Binary alloy on the three-layer bcc(100) film, with V₁, V₂, V₂′, ε_A and ε_B

The infinite three-layer bcc(100) film consists of the integer points (x, y, z) with x ≡ y ≡ z mod 2 and z = 0, 2 (type A) or 1 (type B), with metric R² = x² + y² + z². Each site has an occupation n = 0 or 1, and H = Σ V nᵢnⱼ, counting each pair once, with couplings labelled by symmetry class. A solute atom also costs ε_A on type A and ε_B on type B. A solute atom has n = 1, and a host atom n = 0.

class | R² | example | pairs per site
1 | 3 | (0,0,0) to (1,1,1), A–B | 8/3
2 | 4 | (0,0,0) to (2,0,0), A–A, Δz = 0 | 4/3
2′ | 4 | (−1,1,1) to (1,1,1), B–B | 2/3

Bound the least energy per site E₀ at each concentration θ from 0 to 1, for (V₁, V₂, V₂′, ε_A, ε_B) = (20, 7, 16, 0, 12), (8, 4, 5, 6, 0), (4, 4, 3, 2, 0), (2, 1, 1, 2, 0) and (4, −2, 1, 3, 0).

With spatial averages θ = ⟨n⟩ and P = ⟨nᵢnⱼ⟩, the energy per site is E = (8/3)V₁P₁ + (4/3)V₂P₂ + (2/3)V₂′P₂′ + (2/3)ε_A θ_A + (1/3)ε_B θ_B. An inequality that holds in every state of a small cluster can be averaged over all the cluster's symmetry images. That makes it a linear constraint on these moments in any configuration, periodic or not. Below, a, b, c, … are the values on a cluster's sites, in order, and brackets give the classes of their pairs. Coexisting domains of two structures attain the chord between their points (θ, E). Kanamori's method proves a chord to be E₀ by writing E minus the chord as a sum of nonnegative terms. Overall θ = (2θ_A + θ_B)/3.

For (20, 7, 16, 0, 12), E = 4θ_B + (160/3)P₁ + (28/3)P₂ + (32/3)P₂′. A search of periodic cells suggests these structures, with moments (θ_A, θ_B, P₁, P₂, P₂′):
I: the pure host; (0, 0, 0, 0, 0); θ = 0, E = 0
II: solute atoms only where x + y + z ≡ 0 mod 4 (6-site cell); (1/2, 0, 0, 0, 0); θ = 1/3, E = 0
III: solute atoms on type A and host atoms on type B; (1, 0, 0, 1, 0); θ = 2/3, E = 28/3
IV: host atoms only where x + y + z ≡ 1 mod 4 (6-site cell); (1, 1/2, 1/2, 1, 0); θ = 5/6, E = 38
V: the pure solute; (1, 1, 1, 1, 1); θ = 1, E = 232/3

Chord I–II is exact, as E = 4θ_B + (160/3)P₁ + (28/3)P₂ + (32/3)P₂′ ≥ 0.
On the triangle a (0,0,0), b (2,0,0), c (1,1,1) [types AAB; ac, bc in class 1; ab in 2], the integer N = a+b+c has ⟨N⟩ = 2θ_A + θ_B and ⟨N²⟩ = 2θ_A + θ_B + 4P₁ + 2P₂, so (N−1)(N−2) ≥ 0 gives L₁ = 1 − 2θ_A − θ_B + 2P₁ + P₂ ≥ 0.
Chord II–III is exact, as E − (28θ − 28/3) = (28/3)L₁ + 4θ_B + (104/3)P₁ + (32/3)P₂′ ≥ 0.
On (0,0,0), (2,0,0) [types AA; in class 2], L₂ = ⟨(1−a)(1−b)⟩ = 1 − 2θ_A + P₂ ≥ 0.
On (0,0,0), (1,1,1) [types AB; in class 1], L₃ = ⟨(1−a)(1−b)⟩ = 1 − θ_A − θ_B + P₁ ≥ 0.
Chord III–IV is exact, as E − (172θ − 316/3) = (28/3)L₂ + (160/3)L₃ + (128/3)(1 − θ_A) + (32/3)P₂′ ≥ 0.
On (−1,1,1), (1,1,1) [types BB; in class 2′], L₄ = ⟨(1−a)(1−b)⟩ = 1 − 2θ_B + P₂′ ≥ 0.
Chord IV–V is exact, as E − (236θ − 476/3) = (28/3)L₂ + (160/3)L₃ + (32/3)L₄ + (256/3)(1 − θ_A) ≥ 0.

The formation energies E − (232/3)θ are −232/9 (II), −380/9 (III) and −238/9 (IV). A linear program at fixed θ also bounds E₀, starting from the range that the one-site moments leave each term alone (Fréchet's inequalities). At the θ of II, III and IV these already give E₀ ≥ 0, 28/3 and 38, which they attain. The L add nothing there.

For (8, 4, 5, 6, 0), E = 4θ_A + (64/3)P₁ + (16/3)P₂ + (10/3)P₂′. The candidates are:
I: θ = 0, E = 0
VI: solute atoms only where x + y + z ≡ 1 mod 4 (6-site cell); (0, 1/2, 0, 0, 0); θ = 1/6, E = 0
II: θ = 1/3, E = 2
III: θ = 2/3, E = 28/3
IV: θ = 5/6, E = 20
V: θ = 1, E = 34

Chord I–VI is exact, as E = 4θ_A + (64/3)P₁ + (16/3)P₂ + (10/3)P₂′ ≥ 0.
On the tetrahedron a (0,0,0), b (2,0,0), c (1,−1,1), d (1,1,1) [types AABB; ac, ad, bc, bd in 1; ab in 2; cd in 2′], N = a+b+c+d has ⟨N⟩ = 2θ_A + 2θ_B and ⟨N²⟩ = 2θ_A + 2θ_B + 8P₁ + 2P₂ + 2P₂′, so (N−1)(N−2) ≥ 0 gives L₅ = 1 − 2θ_A − 2θ_B + 4P₁ + P₂ + P₂′ ≥ 0.
Chord VI–II is exact, as E − (12θ − 2) = 2L₅ + (40/3)P₁ + (10/3)P₂ + (4/3)P₂′ ≥ 0.
Chord II–III is exact, as E − (22θ − 16/3) = (10/3)L₁ + 2L₅ + (20/3)P₁ + (4/3)P₂′ ≥ 0.
Chord III–IV is exact, as E − (64θ − 100/3) = (16/3)L₂ + (64/3)L₃ + (20/3)(1 − θ_A) + (10/3)P₂′ ≥ 0.
Chord IV–V is exact, as E − (84θ − 50) = (16/3)L₂ + (64/3)L₃ + (10/3)L₄ + 20(1 − θ_A) ≥ 0.
The formation energies E − 34θ are −17/3 (VI), −28/3 (II), −40/3 (III) and −25/3 (IV).

For (4, 4, 3, 2, 0), E = (4/3)θ_A + (32/3)P₁ + (16/3)P₂ + 2P₂′. The candidates are:
I: θ = 0, E = 0
VI: θ = 1/6, E = 0
II: θ = 1/3, E = 2/3
VII: solute atoms only where x + y ≡ 0 mod 4 (6-site cell); (1/2, 1/2, 1/4, 0, 0); θ = 1/2, E = 10/3
III: θ = 2/3, E = 20/3
IV: θ = 5/6, E = 12
V: θ = 1, E = 58/3

Chord I–VI is exact, as E = (4/3)θ_A + (32/3)P₁ + (16/3)P₂ + 2P₂′ ≥ 0.
Chord VI–II is exact, as E − (4θ − 2/3) = (2/3)L₅ + 8P₁ + (14/3)P₂ + (4/3)P₂′ ≥ 0.
Chord II–VII is exact, as E − (16θ − 14/3) = 4L₁ + (2/3)L₅ + (2/3)P₂ + (4/3)P₂′ ≥ 0.
On (0,0,0), (−1,1,1), (1,1,1) [types ABB; ab, ac in 1; bc in 2′], (a+b+c−1)(a+b+c−2) ≥ 0 gives L₆ = 1 − θ_A − 2θ_B + 2P₁ + P₂′ ≥ 0.
Chord VII–III is exact, as E − (20θ − 20/3) = 4L₁ + (4/3)L₂ + (4/3)L₆ + (2/3)P₂′ ≥ 0.
Chord III–IV is exact, as E − (32θ − 44/3) = (16/3)L₂ + 8L₃ + (4/3)L₆ + (2/3)P₂′ ≥ 0.
Chord IV–V is exact, as E − (44θ − 74/3) = (16/3)L₂ + (32/3)L₃ + 2L₄ + (20/3)(1 − θ_A) ≥ 0.
The formation energies E − (58/3)θ are −29/9 (VI), −52/9 (II), −19/3 (VII), −56/9 (III) and −37/9 (IV). At θ = 2/3 the linear program's bound, with Fréchet's inequalities always kept, drops from 20/3 to 19/3 without L₆. No other single L matters there.

For (2, 1, 1, 2, 0), E = (4/3)θ_A + (16/3)P₁ + (4/3)P₂ + (2/3)P₂′. The candidates are:
I: θ = 0, E = 0
VI: θ = 1/6, E = 0
VIII: host atoms on type A and solute atoms on type B; (0, 1, 0, 0, 1); θ = 1/3, E = 2/3
III: θ = 2/3, E = 8/3
IV: θ = 5/6, E = 16/3
V: θ = 1, E = 26/3

Chord I–VI is exact, as E = (4/3)θ_A + (16/3)P₁ + (4/3)P₂ + (2/3)P₂′ ≥ 0.
Chord VI–VIII is exact, as E − (4θ − 2/3) = (2/3)L₅ + (8/3)P₁ + (2/3)P₂ ≥ 0.
Chord VIII–III is exact, as E − (6θ − 4/3) = (2/3)L₁ + (2/3)L₅ + (4/3)P₁ ≥ 0.
Chord III–IV is exact, as E − (16θ − 8) = (4/3)L₂ + (16/3)L₃ + (4/3)(1 − θ_A) + (2/3)P₂′ ≥ 0.
Chord IV–V is exact, as E − (20θ − 34/3) = (4/3)L₂ + (16/3)L₃ + (2/3)L₄ + 4(1 − θ_A) ≥ 0.
The formation energies E − (26/3)θ are −13/9 (VI), −20/9 (VIII), −28/9 (III) and −17/9 (IV).

For (4, −2, 1, 3, 0), E = 2θ_A + (32/3)P₁ − (8/3)P₂ + (2/3)P₂′. The candidates are:
I: θ = 0, E = 0
III: θ = 2/3, E = −2/3
IV: θ = 5/6, E = 14/3
V: θ = 1, E = 32/3

On the sites of L₂, L₇ = ⟨b(1−a)⟩ = θ_A − P₂ ≥ 0.
Chord I–III is exact, as E + θ = (8/3)L₇ + (1/3)θ_B + (32/3)P₁ + (2/3)P₂′ ≥ 0.
Chord III–IV is exact, as E − (32θ − 22) = (32/3)L₃ + (26/3)(1 − θ_A) + (8/3)(1 − P₂) + (2/3)P₂′ ≥ 0.
Chord IV–V is exact, as E − (36θ − 76/3) = (32/3)L₃ + (2/3)L₄ + (34/3)(1 − θ_A) + (8/3)(1 − P₂) ≥ 0.
The formation energies E − (32/3)θ are −70/9 (III) and −38/9 (IV).

The searches whose results were kept took 0.5 s.